Positive kernels for the spin-1 chain with Heisenberg couplings 2/(r² + 1) and short-range Ising bonds

Each site n ∈ ℤ has a spin Sₙ of length 1 (ħ = 1), and

H = Σₙ Σᵣ J(r) Sₙ·Sₙ₊ᵣ + Σₙ [0.5 SᶻₙSᶻₙ₊₁],

with J(r) = 2/(r² + 1) for every r ≥ 1. Bound the ground-state energy per site, e, with no cut-off on the range.

Bounds are rounded outwards (lower ones down, upper ones up), and each term of a lower bound, such as the self-energy, is rounded down. Gaps and percentages come from the printed numbers.

For a block of ℓ adjacent spins with total spin T, let Q(ℓ) = T² ≥ 0. Summed over positions, it holds each pair at distance r < ℓ with weight 2(ℓ − r), and each Sₙ² with weight ℓ. Since J = 1, 2/5, 1/5, 2/17, 1/13, 2/37, … is convex, the numbers a(ℓ) = [J(ℓ − 1) − 2J(ℓ) + J(ℓ + 1)]/2 are positive: a(4) = 23/1105, a(5) = 73/8177, a(6) ≈ 0.00441, a(7) ≈ 0.00241, …. Per site, the sum of a(ℓ)Q(ℓ) over ℓ ≥ 4 is ½G(0) Sₙ² + Σᵣ G(r) Sₙ·Sₙ₊ᵣ, where G equals J for r ≥ 3 and continues inwards along a straight line, G(2) = 24/85, G(1) = 31/85 and G(0) = 38/85. G is called a positive kernel because this operator is nonnegative.

Taking that operator out of H leaves J − G = 54/85 at r = 1 and 2/17 at r = 2, the short-range terms, and the self-energy −(19/85) Sₙ² = −38/85. Apart from that constant, this is the sum of the translates of

K = (27/85) (S₁·S₂ + S₂·S₃) + (2/17) S₁·S₃ + (1/4) (Sᶻ₁Sᶻ₂ + Sᶻ₂Sᶻ₃),

and so at least K's lowest level per site. The sectors of K begin at −0.994 for total Sᶻ = 0 (7 states), −1.20262 for ±1 (6), −0.130 for ±2 (3) and 213/170 ≈ 1.253 for ±3 (1). So e ≥ −1.2027 − 0.4471 = −1.6498.

A matrix-product state of bond dimension 24, with blocks of over 49 spins bounded piecewise by Cauchy–Schwarz, gives e ≤ −1.488. It has ⟨Q(4)⟩ = 1.85, ⟨Q(5)⟩ = 2.74, ⟨Q(6)⟩ = 2.31, ⟨Q(7)⟩ = 3.18 and ⟨Q(12)⟩ = 3.66. Its Σ a(ℓ)⟨Q(ℓ)⟩ over 4 ≤ ℓ ≤ 49 is 0.0978, which is 60% of the gap from −1.488 down to −1.6498.

Using only blocks with ℓ ≥ 6 gives G(0), …, G(4) ≈ 0.1913, 0.1684, 0.1455, 0.1227, 0.09979, so J − G ≈ 0.8316, 0.2545, 0.0773, 0.0179. Sharing each remaining term unevenly among its copies on five spins gives

K = 0.1 S₁·S₂ + 0.3158 S₂·S₃ + 0.3158 S₃·S₄ + 0.1 S₄·S₅ + 0.2545 S₂·S₄ + 0.03865 S₁·S₄ + 0.03865 S₂·S₅ + 0.0179 S₁·S₅ − 0.05 Sᶻ₁Sᶻ₂ + 0.3 Sᶻ₂Sᶻ₃ + 0.3 Sᶻ₃Sᶻ₄ − 0.05 Sᶻ₄Sᶻ₅.

The lowest sectors of K begin at −1.327 for total Sᶻ = 0, −1.3538 for ±1, −1.147 for ±2 and −0.969 for ±3. So e ≥ −1.3538 − 0.1913 (self-energy) − 0.0003 (rounding of the couplings) = −1.5454.

Below, couplings that fit in a cluster are bounded by minimizing over density matrices with equal left and right marginals. The longer ones are each set to their least value, −2 J(r), or absorbed in a kernel that equals J at those distances. It is the straight line, or an optimized one that may hold any squares of weighted sums of 25 adjacent spins. A gap is the distance to −1.488 as a fraction of |e| ≈ 1.488.

spins | ΣJ beyond the cluster | bond by bond | gap | straight line | gap | optimized | gap | its time
3 | 0.75 | −3.074 | 107% | −1.631 | 9.6% | −1.598 | 7.4% | 0.06 s
4 | 0.55 | −2.806 | 89% | −1.604 | 7.8% | −1.578 | 6.0% | 0.1 s
5 | 0.44 | −2.381 | 60% | −1.543 | 3.7% | −1.530 | 2.8% | 0.5 s

Altogether −1.530 ≤ e ≤ −1.488. The lower bound comes from the table's optimized entry for five spins, by a separate certificate that is not printed. On five spins the optimized kernel leaves a gap of 0.042, 21 times smaller than the 0.893 from bounding far bonds one by one. The kernels there, and the uncertified means of Sₙ·Sₙ₊ᵣ, are:

r | J | straight-line G | optimized G | mean with the optimized G | in the trial state
0 | – | 0.191 | 0.150 | – | –
1 | 1.0 | 0.168 | 0.137 | −1.368 | −1.344
2 | 0.40 | 0.146 | 0.120 | 0.870 | 0.846
3 | 0.20 | 0.123 | 0.107 | −0.810 | −0.737
4 | 0.12 | 0.100 | 0.094 | 0.853 | 0.683